Gap between bands 1 and 2 in the continuum model of graphene twisted by 0.9°

Write wave vectors in the basis of two unit moiré reciprocal vectors, the second 60° anticlockwise of the first, so that G has integer entries and K = (1/3, 1/3). In one valley and in meV, layer 1 has 270 σ·p with p = k + G + K, and layer 2 has 270 σ·p with p = k + G − K. Tunnelling from 2 to 1 is T = Σ (110 σ·n) exp(iq·r), over q = (−1/3, −1/3), (2/3, −1/3), (−1/3, 2/3), where n is q's direction turned anticlockwise by 90°. Number the bands in order as …, −1, 1, …, continuing from the bare cones. Bound Δ = min E₂(k) − max E₁(k).

Bounds, including those on ‖W‖ and |k| below, are rounded outwards (lower ones down, upper ones up). Percentages and bounds on Δ come from the printed numbers.

T has two off-diagonal entries, each 110 times a sum of three phases. So W, which is all of H but the kinetic term, has ‖W‖ ≤ 3×110 = 330.

H has no lowest level, so a truncated matrix A gives no bound by itself. In the window |E| < 140, and for |k| ≤ 0.578, an omitted wave keeps a margin d = 270(|G ± K| − 0.578) − 330 − 140. If every d is positive, the omitted block of H − E has an inverse between ±1/d, even while W is being switched on. So by the Schur complement, with N states kept, bands 1 and 2 lie between levels N/2 + 1 and N/2 + 2 of A − R and the same levels of A + R, where R = Σ W|p⟩⟨p|W/d over the omitted states. A bound counts only if it falls inside the window. Where a coarse search puts the edges:

states | least d | E₁ at Γ, in A | certified | E₂ at Γ, in A | certified
24 | 270(√(7/3) − 0.578) − 470 ≈ −214 | 22.31 | no bound | 77.01 | no bound
48 | 270(√(13/3) − 0.578) − 470 ≈ −64 | 22.49 | no bound | 76.24 | no bound
108 | 270(√(25/3) − 0.578) − 470 ≈ 153 | 22.218 | [22.215, 22.221] | 76.440 | [76.438, 76.443]

In A, E₁ is too high with 24 or 48 states, and E₂ is too low with 48 states and too high with 24 states. Threefold rotations leave 1/3 of the zone, a polygon with corners Γ = (0, 0), M′ = (1/2, −1/2), M = (0, 1/2), K′ = (2/3, −1/3) and K = (1/3, 1/3).

k | bare cones | E₁ | E₂
Γ | 156, 156 | [22.2, 22.3] | [76.4, 76.5]
M′ | 78, 78 | [8.6, 8.7] | [107.0, 107.1]
K | 0, 156 | [−0.1, 0.1] | [114.3, 114.5]
K′ | 0, 156 | [−0.1, 0.1] | [114.3, 114.5]

A is affine in k. On a triangle, the top Ritz value of A + R in the centre's states up to band 1 is convex, and so greatest at a corner. Six triangles give E₁ ≤ 39.8:

corners | top Ritz value there
Γ, M, (1/6, 1/6) | 39.8, 20.4, 15.3
Γ, (1/3, −1/6), K | 39.8, 24.1, 26.7
Γ, M′, (1/3, −1/6) | 39.8, 20.4, 15.3
(1/6, 1/6), M, K | 17.3, 15.1, 5.7
(1/3, −1/6), M′, K′ | 17.3, 15.1, 5.7
(1/3, −1/6), K′, K | 19.4, 14.5, 28.5

For E₂, add to A − R a large multiple of the projector on the centre's states up to band 1. By its rank, the least eigenvalue is still at most the level that bounds E₂. That is concave, and so least at a corner. Six triangles give E₂ ≥ 58.5:

corners | least eigenvalue there
Γ, M, (1/6, 1/6) | 58.5, 98.5, 91.0
Γ, (1/3, −1/6), K | 58.5, 81.4, 96.6
Γ, M′, (1/3, −1/6) | 58.5, 98.5, 91.0
(1/6, 1/6), M, K | 88.8, 102.0, 111.2
(1/3, −1/6), M′, K′ | 88.8, 102.0, 111.2
(1/3, −1/6), K′, K | 85.4, 105.2, 94.3

Conversely, E₁ ≥ 22.2151 at Γ and E₂ ≤ 76.4424 there too, so Δ ≤ 54.2273. The slack is the distance to that, as a share of its size. Now bisect the worst cell repeatedly, each half keeping its parent's bound if that is better.

triangles | max E₁ ≤ | min E₂ ≥ | Δ ≥ | slack | time
6 + 6 | 39.8 | 58.5 | 18.7 | 66% | 0.2 s
24 + 24 | 24.1 | 75.5 | 51.4 | 5.2% | 1.1 s
100 + 100 | 22.2203 | 76.4381 | 54.2178 | 0.018% | 5.0 s

So 54.2178 ≤ Δ ≤ 54.2273 meV. Discarding the cells whose bounds rule them out puts the maximum within 0.019 of Γ and the minimum within 0.019 of Γ, up to symmetry.